Certifying the spin gap of an acyclic C₁₀H₁₂ dication in the Hubbard model

The neutral parent is C₁₀H₁₂, with the SMILES [CH2]C([CH2])=CC(=C)C=CC=C. Its 10 carbons, numbered in that order, have one π orbital each, and the nine bonds are 1–2–3, 4–5–6, 7–8–9–10, 2–4 and 5–7. The Hamiltonian is H = −t Σ hᵢⱼ + U Σ nᵢ↑nᵢ↓, where hᵢⱼ = Σσ (c†ᵢσ cⱼσ + h.c.) hops along a bond. Here t = 1 and U = 6, so energies are in units of t.

For eight π electrons in this finite lattice model, E(S) is the lowest energy with total spin S. Which spin lies lowest, and by how much?

Bounds are rounded outwards (lower ones down, upper ones up). Gaps and ratios come from the rounded numbers.

The Hückel levels are ±2.070, ±1.669, ±1.297, ±0.499 and 0 (twice), so eight free electrons close a shell below a gap of 0.499. The table has the first four of the five possible spins.

S | multiplets | free electrons | E(S) ≤ (Lanczos vector)
0 | 13,860 | −11.07 | −6.0765
1 | 20,790 | −10.57 | −6.0539
2 | 8,250 | −9.27 | −5.6687
3 | 1,155 | −7.11 | −4.9180

The trial states suggest Δ = E(1) − E(0) ≈ 0.0226, but a positive lower bound on Δ needs a lower bound on E(1) above −6.0765. We minimize ⟨H⟩ over moments for which ⟨A†B⟩ is a positive semidefinite matrix, and verify the dual solution in interval arithmetic. The sector enters as ⟨A†Z⟩ = 0 for Z = Σnᵢ − 8 and the total Sᶻ − S and S⁺, which annihilate a multiplet's top state. Moments are averaged over the symmetry (1↔3). Rung 0 draws A and B from 1, cᵢσ, nᵢ, nᵢ↑nᵢ↓, cᵢ↑cᵢ↓ and the spins Sᵢ, and each later rung adds a family, all together with adjoints, spin-rotated images and i ↔ j.

rung | added | moments | seconds | E(0) ≥ | E(1) ≥ | Δ ≥ | Δ ≤
0 | – | 276 and 505 | 0.6 | −11.0693 | −10.5701 | −4.4936 | 5.0154
1 | nᵢ↓cᵢ↑ on the 10 atoms | 386 and 725 | 0.8 | −7.5520 | −7.3838 | −1.3073 | 1.4981
2 | Sᶻᵢcⱼ↑ + S⁻ᵢcⱼ↓ on the 9 bonds | 721 and 1420 | 3.1 | −6.6532 | −6.5656 | −0.4891 | 0.5993
3 | Sᶻᵢcₖ↑ + S⁻ᵢcₖ↓ on the 10 pairs i, k two bonds apart | 1275 and 2652 | 13 | −6.5179 | −6.4563 | −0.3798 | 0.4640
4 | nᵢcⱼ↑ on the 9 bonds | 1939 and 4015 | 40 | −6.4238 | −6.3457 | −0.2692 | 0.3699
5 | Sᵢ×Sⱼ on the 9 bonds | 1968 and 4113 | 43 | −6.4231 | −6.3455 | −0.2690 | 0.3692

No rung proves Δ > 0: the last leaves 0.2916 between the bounds on E(1), which is 13 times the expected gap. The differences of each rung's two lower bounds, 0.1682, 0.0876, 0.0616, 0.0781 and 0.0776 from rung 1 on, are only estimates. At rung 2, a rotation-invariant mixture with only ⟨S²⟩ ≥ 2 has 721 moments and gives E(1) ≥ −6.6533, a loss of 0.0877. Keeping Sᶻ = 1 but dropping the condition on S⁺ gives −6.5656, with no loss at these digits.

Some uncertified moments at rung 5, beside the symmetry-averaged trial states', are:

moment | S = 0, optimum | S = 0, trial | S = 1, optimum | S = 1, trial
⟨Sᶻ₁⟩ | 0.000 | 0.000 | 0.222 | 0.288
⟨Sᶻ₂⟩ | 0.000 | 0.000 | −0.007 | −0.030
⟨Sᶻ₄⟩ | 0.000 | 0.000 | 0.055 | −0.041
⟨Sᶻ₅⟩ | 0.000 | 0.000 | −0.001 | −0.022
⟨Sᶻ₆⟩ | 0.000 | 0.000 | 0.232 | 0.124
⟨Sᶻ₇⟩ | 0.000 | 0.000 | 0.082 | 0.147
⟨Sᶻ₈⟩ | 0.000 | 0.000 | 0.047 | 0.056
⟨Sᶻ₉⟩ | 0.000 | 0.000 | −0.009 | −0.039
⟨h₁₂⟩ | 0.865 | 0.777 | 0.836 | 0.777
⟨h₂₄⟩ | 0.859 | 0.955 | 0.892 | 0.942
⟨h₄₅⟩ | 0.842 | 0.829 | 0.858 | 0.806
⟨h₅₆⟩ | 0.899 | 0.917 | 0.849 | 0.961
⟨h₅₇⟩ | 0.820 | 0.776 | 0.832 | 0.755
⟨h₇₈⟩ | 0.963 | 0.937 | 0.957 | 0.949
⟨h₈₉⟩ | 0.982 | 0.952 | 0.978 | 0.946
⟨h₉,₁₀⟩ | 0.991 | 0.993 | 0.980 | 0.978
electrons per orbital at −1.297 | 1.561 | 1.567 | 1.542 | 1.577
electrons per orbital at −0.499 | 1.003 | 0.868 | 0.950 | 0.899
electrons per orbital at 0.000 | 0.704 | 0.708 | 0.729 | 0.686
electrons per orbital at 0.499 | 0.218 | 0.226 | 0.240 | 0.233

For other values of U the first rungs give these lower bounds on Δ.

U | E(0) ≤ | E(1) ≤ | difference | rung 1 | rung 2
1 | −9.501 | −9.243 | 0.258 | 0.137 | 0.191
2 | −8.299 | −8.215 | 0.084 | −0.302 | −0.107
4 | −6.867 | −6.849 | 0.018 | −0.922 | −0.373
8 | −5.582 | −5.561 | 0.021 | −1.569 | −0.568
16 | −4.715 | −4.701 | 0.014 | −2.035 | −0.728